Order of two Bloch levels at k = (1/2, 1/2, 0) in a body-centred tetragonal lattice with space group I4̄2m

A particle in the infinite continuum has H = −∇² + V, with

V = 1.5 C₁ − 0.8 C₂
C₁ = cos 2x cos y cos z + cos x cos 2y cos z
C₂ = sin 2x sin y sin z + sin x sin 2y sin z

The coordinates are the phases bᵢ·r of the conventional cell's reciprocal basis, so ∇² = ∂x² + ∂y² + 1.5∂z², with energies in units of ħ²b₁²/2m. Reciprocal vectors G = (h, j, l) have integer entries with h + j + l even, and |G|² = h² + j² + 1.5l².

At Bloch vector k = (1/2, 1/2, 0), sector A is even under (x, y, z) → (y, x, z), and odd under (−y, −x, z). Sector B is even under (−y, −x, z) and (−x, −y, z). Bound their lowest levels, E_A and E_B, and Δ = E_B − E_A.

Bounds are rounded outwards (lower ones down, upper ones up), and each term in a sum's upper bound is rounded up. Percentages and bounds on Δ come from the printed numbers.

Term by term V ≥ −(1.5×2 + 0.8×2) = −4.6, and subdividing the cell proves V ≥ v = −3.01.

Sector A has symmetrized waves of kinetic energy 0.5, 2.5, 4, …, of which seven are needed.

function | kinetic energy t | mean square
f₁ = sin(x/2 + y/2) | 0.5 | 1/2
f₂ = sin(3x/2 + y/2) sin z + sin(x/2 + 3y/2) sin z | 4 | 1/2
f₃ = sin(3x/2 + y/2) cos z + sin(x/2 + 3y/2) cos z | 4 | 1/2
f₄ = sin(5x/2 − y/2) sin z − sin(x/2 − 5y/2) sin z | 8 | 1/2
f₅ = sin(5x/2 − y/2) cos z − sin(x/2 − 5y/2) cos z | 8 | 1/2
f₆ = sin(5x/2 + 3y/2) sin z + sin(3x/2 + 5y/2) sin z | 10 | 1/2
f₇ = sin(5x/2 + 3y/2) cos z + sin(3x/2 + 5y/2) cos z | 10 | 1/2

C₁f₁ = −(1/4) f₃ + (1/4) f₅ + (1/4) f₇
C₂f₁ = (1/4) f₂ + (1/4) f₄ − (1/4) f₆
Vf₁ = −0.2 f₂ − 0.375 f₃ − 0.2 f₄ + 0.375 f₅ + 0.2 f₆ + 0.375 f₇

So f₁ has energy θ = 0.5, and squared couplings (after normalization) w₂ = 0.2² = 0.04, w₃ = 0.375² = 0.140625, w₄ = 0.2² = 0.04, w₅ = 0.375² = 0.140625, w₆ = 0.2² = 0.04 and w₇ = 0.375² = 0.140625. W = V − v is nonnegative with mean 3.01 in f₁, so Cauchy–Schwarz gives W ≥ |Wf₁⟩⟨Wf₁|/⟨f₁, Wf₁⟩ (Aronszajn). This rank-one term lifts the lowest level of −∇² + v from −2.51 to at least E, for any E between that and the next level, −0.51, at which Σ w/(t + v − E) ≤ 3.01²/(E + 2.51) − 3.01. At E = −0.52 the left side is 0.180625/1.51 + 0.180625/5.51 + 0.180625/7.51 ≤ 0.120 + 0.033 + 0.025 = 0.178 and the right is at least 1.542, so E_A ≥ −0.52. V averages 0 in f₃, so f₁ + u f₃ has energy (0.5 − 0.75 u + 4 u²)/(1 + u²), and u = 0.11 gives E_A ≤ 0.47.

Sector B starts at t = 0.5, 2, 2, …, of which nine are needed.

function | t | mean square
g₁ = cos(x/2 + y/2) | 0.5 | 1/2
g₂ = cos(3x/2 + y/2) cos z + cos(x/2 + 3y/2) cos z | 4 | 1/2
g₃ = cos(3x/2 + y/2) sin z + cos(x/2 + 3y/2) sin z | 4 | 1/2
g₄ = cos(3x/2 − 3y/2) cos z | 6 | 1/4
g₅ = cos(3x/2 − 3y/2) sin z | 6 | 1/4
g₆ = cos(5x/2 − y/2) cos z + cos(x/2 − 5y/2) cos z | 8 | 1/2
g₇ = cos(5x/2 − y/2) sin z + cos(x/2 − 5y/2) sin z | 8 | 1/2
g₈ = cos(5x/2 + 3y/2) cos z + cos(3x/2 + 5y/2) cos z | 10 | 1/2
g₉ = cos(5x/2 + 3y/2) sin z + cos(3x/2 + 5y/2) sin z | 10 | 1/2

C₁g₁ = (1/4) g₂ + (1/2) g₄ + (1/4) g₆ + (1/4) g₈
C₂g₁ = −(1/4) g₃ + (1/2) g₅ + (1/4) g₇ − (1/4) g₉
Vg₁ = 0.375 g₂ + 0.2 g₃ + 0.75 g₄ − 0.4 g₅ + 0.375 g₆ − 0.2 g₇ + 0.375 g₈ + 0.2 g₉

Here θ = 0.5, and w₂ = 0.375² = 0.140625, w₃ = 0.2² = 0.04, w₄ = 0.75²/2 = 0.28125, w₅ = 0.4²/2 = 0.08, w₆ = 0.375² = 0.140625, w₇ = 0.2² = 0.04, w₈ = 0.375² = 0.140625 and w₉ = 0.2² = 0.04. Now W has mean 3.01, and E = −1.02 lies between −2.51 and −1.01. The sum is 0.180625/2.01 + 0.36125/4.01 + 0.180625/6.01 + 0.180625/8.01 ≤ 0.090 + 0.091 + 0.031 + 0.023 = 0.235, against 3.01²/1.49 − 3.01 ≥ 3.07, so E_B ≥ −1.02. V averages 0 in g₄, so g₁ + u g₄ has energy (0.5 + 0.75 u + 3 u²)/(1 + 0.5 u²), and u = −0.14 gives E_B ≤ 0.45.

So far −1.49 ≤ Δ ≤ 0.97, which leaves the order open. Now let P project on a sector's n functions of least kinetic energy, listed above or not. Ritz's upper bound ignores the rest. Schur's lower bound keeps the couplings to them, but lowers V to −3.01 among them. Aronszajn's lowers W = V + 3.01 ≥ 0 to WP(PWP)⁻¹PW, and also bounds the second level, which Temple's inequality needs.

sector | n | Ritz (upper) | Schur | Aronszajn | Temple | (upper − best lower)/splitting | time
A | 1 | 0.50 | −0.52 | −0.52 | no bound | 1492% | 4 ms
A | 4 | 0.450 | 0.381 | 0.383 | 0.095 | 98% | 4 ms
A | 10 | 0.426 | 0.396 | 0.397 | 0.328 | 42% | 5 ms
A | 23 | 0.40592 | 0.40550 | 0.40550 | 0.40281 | 0.61% | 6 ms
A | 54 | 0.405615 | 0.405570 | 0.405571 | 0.405079 | 0.064% | 11 ms
A | 126 | 0.40557557 | 0.40557552 | 0.40557552 | 0.40557461 | 7.3×10⁻⁵% | 38 ms
B | 1 | 0.50 | −1.02 | −1.02 | no bound | 2223% | 4 ms
B | 3 | 0.50 | −0.59 | −0.53 | no bound | 1506% | 5 ms
B | 7 | 0.45 | 0.24 | 0.26 | −0.24 | 278% | 4 ms
B | 17 | 0.359 | 0.328 | 0.329 | 0.183 | 44% | 7 ms
B | 38 | 0.33802 | 0.33704 | 0.33706 | 0.32508 | 1.4% | 11 ms
B | 88 | 0.3371945 | 0.3371881 | 0.3371882 | 0.3370408 | 0.0092% | 25 ms
B | 196 | 0.33718868 | 0.33718866 | 0.33718866 | 0.33718822 | 2.9×10⁻⁵% | 87 ms

Hence −0.06838691 ≤ Δ ≤ −0.06838684, and B is lower. Among all the levels at this k (uncertified), E_A is band 2 and E_B is band 1.

First-order perturbation theory gives Δ = 0, missing the splitting. Second order gives 0.5 − 0.180625/3.5 − 0.180625/7.5 − 0.180625/9.5 ≈ 0.405296 for A, which is provably too low, by about 0.41% of |Δ|. For B it gives 0.5 − 0.180625/3.5 − 0.36125/5.5 − 0.180625/7.5 − 0.180625/9.5 ≈ 0.339615, which is provably too high, by about 3.5% of |Δ|.

Against E_A ≈ 0.40558, at n = 10 the Ritz value, 0.42522, is 0.01964 too high and the Schur bound, 0.39660, is 0.00898 too low. The omitted part of the state has mean kinetic energy 10 and mean potential −0.03 (uncertified), where the bound assumes −3.01. Giving every omitted function the least of their kinetic energies, 8.5, makes the Schur bound 0.38744, which multiplies its error by 2.0. Using the floor −4.6 instead makes the Schur bound 0.38753, which multiplies its error by 2.0.